Ground-state conditions on ⟨X⟩ for the transverse-field Ising ferromagnet on the bond-decorated tungsten carbide net, h = 2.5

Spins 1/2 with Pauli matrices X, Y, Z sit on the infinite tungsten carbide net with an extra site on every bond. Its 3D cell has eight sites (A1, A2, B1 to B6), and B5(0,1,1) is B5 shifted by (0,1,1) cells. Each cell's twelve bonds are equivalent, with J = −1: A1–B1, A1–B2, A1–B3, A1–B4, A1–B5(0,1,1), A1–B6(−1,0,0), A2–B1, A2–B2(0,0,−1), A2–B3(1,0,−1), A2–B4(0,−1,0), A2–B5, A2–B6.
H = Σ J ZᵢZⱼ − h Σ Xᵢ counts each bond once, with h = 2.5. Bound x(A), the mean of ⟨X⟩ over the A sites, from both sides, for every periodic state that has the least energy per site, e.

Bounds and ranges are rounded outwards (lower ends down, upper ends up). Widths and percentages come from the printed numbers.

Let z be the mean of ⟨ZZ⟩ over the bonds and x(A), x(B) those of ⟨X⟩ over each letter's sites. Then e = −1.5 z − 0.625 x(A) − 1.875 x(B). A ground state is stationary, ⟨[H, O]⟩ = 0 for any local O. It is also stable, ⟨P†[H, P]⟩ ≥ 0, as no local operator P can lower its energy (Bratteli–Kishimoto–Robinson). Both conditions are linear in the state, so they survive averaging over symmetries.

Call A1 site 0 and its neighbours B1, B2, B3, B4, B6(−1,0,0), B5(0,1,1) sites 1 to 6. Then
  [H, Z₀]/2i = 2.5 Y₀
  [H, Y₀]/2i = −2.5 Z₀ + X₀Z₁ + X₀Z₂ + X₀Z₃ + X₀Z₄ + X₀Z₅ + X₀Z₆
For P = aZ₀ + ibY₀, stability reads a²(2.5 x(A)) + 2ab(2.5) + b²(2.5 x(A) + 6z) ≥ 0 for all real a and b. So x(A) > 0 and, since |⟨ZZ⟩| ≤ 1, the determinant gives 2.5 x(A)² + 6x(A) ≥ 2.5. That alone proves x(A) ≥ 0.362.
Stationarity of Y₀Z₁, with equivalent strings merged, is
  x(A) + 2.5 ⟨Y₀Y₁⟩ − 2.5 z + ⟨X₀Z₁Z₂⟩ + 2⟨X₀Z₁Z₃⟩ + 2⟨X₀Z₁Z₄⟩ = 0.

Any state bounds e from above. These repeat a unit along the given cell vectors, perhaps with commuting or disjoint gates on top, so that interval arithmetic can evaluate them on the infinite lattice.
optimized unit | repeated by | e ≤
eight unentangled spins | (1,0,0) (0,1,0) (0,0,1) | −2.6012
eight spins with 12 commuting gates exp(−iθSᶻSᶻ), one a bond, in local axes | (1,0,0) (0,1,0) (0,0,1) | −2.6488
one 16-site cluster | (1,1,−1) (1,0,0) (0,1,1) | −2.6304
one 16-site cluster joined by four 4-site gates | (1,1,−1) (1,0,0) (0,1,1) | −2.6556

The matrix ⟨P†Q⟩ over any list of operators is positive semidefinite in every state. A ground state averaged over symmetries keeps its energy, so entries can be equated under translations and 24 point operations, and many vanish or coincide by spin symmetries and time reversal. Optimizing over the remaining entries, or moments, is a semidefinite program, whose dual certificate is verified in interval arithmetic. Lists are centred on A1 and B1, with 1 included, and reach is the sum of an operator's sites' distances from the centre, in bonds. This positivity uses X, Y, Z to reach 3 (129+69); H's own bond strings to reach 3 (12+12); other Pauli strings on bonds to reach 1 (48+16); products of spins two steps apart to reach 2 (189+99). Stability uses X, Y, Z to reach 2 (39+39); bond strings to reach 1 (54+18). The equations come from those short products O of two listed operators whose commutator needs no new moment. Each row minimizes and maximizes x(A), and also e where no trial energy is assumed.
row | constraints | moments | equations | x(A) | width, of the possible 2 | e | seconds for x(A)
1 | positivity, and e at most the unentangled state's | 1172 | 0 | 0.413 to 0.980 | 28% | ≥ −2.6703 | 6
2 | positivity, and e at most the best trial state's | 1172 | 0 | 0.625 to 0.912 | 14% | ≥ −2.6703 | 6
3 | positivity and stationarity, with no trial state | 1172 | 28 | −0.985 to 0.985 | 99% | −2.6700 to 2.6700 | 4
4 | row 3, and stability for P on one site | 1172 | 28 | 0.596 to 0.895 | 15% | −2.6700 to −2.5149 | 5
5 | row 3, and stability for sums of one-site operators | 1191 | 42 | 0.642 to 0.885 | 12% | −2.6700 to −2.6006 | 7
6 | row 5, with bond strings in those sums | 1311 | 78 | 0.742 to 0.881 | 7.0% | −2.6699 to −2.6497 | 10
7 | row 6 without stationarity | 1311 | 0 | 0.725 to 0.886 | 8.1% | −2.6703 to −2.6478 | 9
8 | row 6, and e at most the best trial state's | 1311 | 78 | 0.742 to 0.881 | 7.0% | ≥ −2.6699 | 8
9 | row 8 with longer lists | 3516 | 239 | 0.756 to 0.876 | 6.0% | ≥ −2.6655 | 85

Row 9 takes X, Y, Z to reach 4 (189+207); H's own bond strings to reach 5 (42+22); other Pauli strings on bonds to reach 3 (96+96) for positivity and X, Y, Z to reach 3 (129+69) for stability. The trial energy alone (row 2) leaves a window of 0.287, stability and stationarity alone (row 6) leave 0.139, and together (row 8) they leave 0.139. With no wavefunction at all, the conditions prove e ≤ −2.6497, which beats the unentangled state but not the best one.

The rows' certificates aren't printed. Row 9 gives the best lower bound on e, and a trial state the best upper one. So −2.6655 ≤ e ≤ −2.6556, which is 0.0544 to 0.0643 below the unentangled state's −2.6012. Quantum Monte Carlo on 1728 sites at temperature 1/10 gives an uncertified −2.6595 ± 0.0007.
The result is 0.756 ≤ x(A) ≤ 0.876, from row 9. The unentangled state has 0.616, which is ruled out, and the best trial state has 0.794. Row 8 also bounds other symmetry-averaged means:
mean | proved range
z | 0.211 to 0.349
x(B) | 0.894 to 0.954
ZZ on A1–A2 (2 steps apart) | 0.044 to 0.378
ZZ on A1–B6 (3 steps apart) | −0.010 to 0.259
ZZ on A1–B1(0,0,1) (3 steps apart) | −0.025 to 0.265
ZZ on A1–A1(1,0,0) (4 steps apart) | −0.089 to 0.424

At other fields, row 6 needs no trial state to give:
h | x(A) | e | width of e's range, relative to its lower end
1 | 0.191 to 0.614 | −1.7018 to −1.2813 | 25%
1.5 | 0.331 to 0.738 | −1.9414 to −1.7237 | 11%
2 | 0.519 to 0.825 | −2.2647 to −2.1811 | 3.7%
3 | 0.890 to 0.916 | −3.1319 to −3.1270 | 0.16%
3.5 | 0.932 to 0.938 | −3.6107 to −3.6092 | 0.042%
4.5 | 0.961 to 0.963 | −4.5848 to −4.5844 | 0.0087%